Two strictly correlated electrons in a double dot

In the continuous plane, the density ρ is a sum of normalized Gaussians ∝ exp(−a|r − R|²) with centres R on the z axis: weight 1 with a = 1 at z = 0 and weight 1 with a = 2 at z = 2.5. At distance d the two electrons repel with 1/d. V is the least mean repulsion of any plan, a joint distribution of their positions with density ρ.

Bounds on V are rounded outwards (lower ones down, upper ones up). Percentages come from the printed numbers.

Let s be the distance from the z axis. Each electron has ⟨z⟩ = 1.25, a variance of 1.938 in z, and ⟨s²⟩ = 0.3750. The mean d² is at most 4(1.938 + 0.3750), which would need a fixed centre of mass. As 1/d is falling and convex in d², V ≥ 0.3287, which misses by 8.2% of V (in percentages, the best upper bound below stands for V). Independent electrons would repel by 0.974 (uncertified).

Putting them on opposite sides of the axis keeps ρ and maximizes d² = (z − z′)² + (s + s′)², which leaves a transport problem in the half-plane of (z, s). On a mesh, a plan that pairs cells gives an upper bound. A bilinear Kantorovich potential with u(r) + u(r′) ≤ 1/d everywhere gives V ≥ ∫ρu. Both allow for the curvature of 1/d, at most 2/d³, inside the cells, and for the density beyond the mesh.
cells | V ≥ | V ≤ | gap/V | time
18×6 | 0.3335 | 0.3620 | 8.0% | 0.2 s
30×10 | 0.3529 | 0.3595 | 1.8% | 0.3 s
48×16 | 0.35662 | 0.35854 | 0.54% | 1 s
72×24 | 0.35749 | 0.35824 | 0.21% | 9 s
108×36 | 0.35778 | 0.35811 | 0.092% | 98 s

Moving the dots, with their shapes fixed (72×24 cells):
centres | V ≥ | V ≤
0, 0.625 | 0.6256 | 0.6282
0, 1.25 | 0.5333 | 0.5352
0, 3.75 | 0.2538 | 0.2542

The rest is uncertified, from the finest mesh. For an electron at a given z, the table has the density per unit length, the mean number to its left, its partner's mean position and distance, u on and off the axis, and half the Hartree potential on the axis, which an independent partner would give. Only the potentials' slopes are comparable.
z | per length | number to the left | partner's z | distance | u, s = 0 | u, s = 0.5 | ½v_H
−1 | 0.21 | 0.08 | 2.0 | 3.1 | 0.034 | 0.029 | 0.72
−0.5 | 0.44 | 0.24 | 2.3 | 2.9 | 0.090 | 0.082 | 0.95
0 | 0.56 | 0.50 | 2.6 | 2.8 | 0.151 | 0.140 | 1.09
0.5 | 0.44 | 0.76 | 2.8 | 2.7 | 0.218 | 0.203 | 1.04
1 | 0.22 | 0.92 | 3.0 | 2.5 | 0.292 | 0.270 | 0.93
1.5 | 0.17 | 1.01 | −0.2 | 3.0 | 0.345 | 0.322 | 0.97
2 | 0.49 | 1.16 | −0.5 | 3.0 | 0.299 | 0.282 | 1.26
2.5 | 0.80 | 1.50 | −0.1 | 2.8 | 0.243 | 0.230 | 1.46
3 | 0.48 | 1.84 | 0.5 | 2.7 | 0.180 | 0.168 | 1.16

The plan has a correlation coefficient of −0.70 along the axis and −0.80 across it. Its mean d² is 7.929, against the limit of 9.25, and d has mean 2.808 and spread 0.21. With 0.97 electrons below z = 1.25, both lie on one side of it with probability 0.03; the least possible is 0.03, and independence gives 0.50.